Temple's bound with a proved gap for a 16-site piece of the square lattice in the Hubbard model

The sites, with one orbital each, lie on a square grid:

 1   2   3   4   5
 6   7   8       9
    10  11  12  13
    14  15
        16

The 20 nearest-neighbour bonds are 1–2–3–4–5, 6–7–8, 10–11–12–13, 14–15–16, 1–6, 2–7, 3–8, 5–9, 7–10, 8–11, 9–13, 10–14 and 11–15. The Hamiltonian is H = −t Σ hᵢⱼ + U Σ nᵢ↑nᵢ↓, where hᵢⱼ = Σσ (c†ᵢσ cⱼσ + h.c.) hops along a bond. Here t = 1 and U = 6, so energies are in units of t.

With four electrons and total spin 0, this finite lattice model has 5,440 multiplets, with energies E₀ ≤ E₁ ≤ …. We bound E₀ from both sides, using only products of the Hamiltonian with vectors.

Bounds are rounded outwards: lower ones (including Temple's ρ) down, and upper ones (the mean energies) up. Differences and percentages come from the printed numbers.

Temple's inequality says that a state with mean energy m and variance σ² gives E₀ ≥ m − σ²/(ρ − m), provided that m < ρ ≤ E₁. It follows from ⟨(H − E₀)(H − ρ)⟩ ≥ 0. A Ritz value for E₁ is an upper bound, so it can't serve as ρ. But the repulsion is positive, so no level Eⱼ falls as U grows, and at U = 0 all are known. The one-electron levels are ±2.8932, ±2.1163, ±1.8071, ±1.3254, ±1.1273, ±0.8390, ±0.3217 and ±0.2241. Listing their occupations from the lowest up, the free singlets begin:

level | occupations | energy
E₀ | 22 | −10.0190
E₁ | 211 | −9.7098
E₂ | 202 | −9.4006
E₃ | 2101 | −9.2281
E₄ | 21001 | −9.0300
E₅ | 121 | −8.9329

The free E₁ gives ρ = −9.710, but at U = 6 the best trial state has m = −9.019522, which is above it. So start from E₅ ≥ −8.933 and raise U in steps, with the start and the steps planned from the numerical low spectrum up to the final U. Eⱼ ≥ x means that at most j levels lie below x, so finding i of them in a window under x leaves at most j − i below the window, there and at all larger U. Residuals verify each value to 10⁻⁴ (0.1 s in all, without the planning).

U | known | eigenvalues found below that | conclusion
0.25 | E₅ ≥ −8.933 | −8.9395 | E₄ ≥ −8.940
1 | E₄ ≥ −8.940 | −8.9463 | E₃ ≥ −8.947
2.1 | E₃ ≥ −8.947 | −8.9597 | E₂ ≥ −8.960
6 | E₂ ≥ −8.960 | −8.9867 | E₁ ≥ −8.987

So ρ = −8.987 is valid at U = 6, whereas such a chain from E₃ or E₄ is estimated to end near −9.24 or −9.05. The trial states are Lanczos vectors grown from the free ground singlet, which has Σ⟨nᵢ↑nᵢ↓⟩ = 0.0138 + 0.0556 + 0.0247 + 0.0016 + 0.00005 + 0.0107 + 0.0553 + 0.0216 + 0.000007 + 0.0288 + 0.0854 + 0.0067 + 0.0004 + 0.0160 + 0.0483 + 0.0019 ≈ 0.3709, and so m ≈ −10.0190 + 6×0.3709. The tridiagonal matrix begins with −7.79, 1.94, 6.30, 4.15, 2.54 on its diagonal and 3.24, 4.13, 8.27, 5.03 beside it. Lehmann's bound is Temple's for the vector of the same Krylov space that makes it highest. Widths are shares of the 1.23 that m gains in all.

Lanczos steps | m ≥ E₀ | σ² | ρ − m | Temple | width | Lehmann | width
0 | −7.793 | 10.5 | −1.194 | no bound | – | no bound | –
1 | −8.774 | 1.43 | −0.213 | no bound | – | no bound | –
2 | −8.878 | 0.506 | −0.109 | no bound | – | no bound | –
3 | −8.939 | 0.186 | −0.048 | no bound | – | no bound | –
4 | −8.961 | 0.104 | −0.026 | no bound | – | no bound | –
6 | −8.983 | 0.0363 | −0.004 | no bound | – | no bound | –
8 | −8.9931 | 0.0189 | 0.0061 | −12.1 | 253% | −10.59 | 130%
10 | −8.9975 | 0.00868 | 0.0105 | −9.83 | 68% | −9.34 | 28%
12 | −8.9994 | 0.00333 | 0.0124 | −9.27 | 22% | −9.11 | 9.0%
15 | −9.0009 | 0.00320 | 0.0139 | −9.24 | 19% | −9.043 | 3.4%
20 | −9.0036 | 0.00373 | 0.0166 | −9.23 | 18% | −9.023 | 1.6%
25 | −9.0124 | 0.0168 | 0.0254 | −9.68 | 54% | −9.0199 | 0.61%
30 | −9.01923 | 0.00124 | 0.03223 | −9.058 | 3.2% | −9.01977 | 0.044%
40 | −9.019522 | 0.0000015 | 0.032522 | −9.019569 | 0.0038% | −9.019540 | 0.0015%

Taking E₀ ≈ −9.019522, after 30 steps the upper bound is off by 0.00029 and Temple's by 0.038. The inequality allows the admixed states to sit at ρ, 0.0325 above E₀, while their typical excitation energy σ²/(m − E₀) is 0.00124/0.00029 ≈ 4.3. Temple's last bound is −9.019569, and Lehmann's best gives −9.019540 ≤ E₀ ≤ −9.019522. This singlet is nondegenerate, with the next at least 0.032522 higher.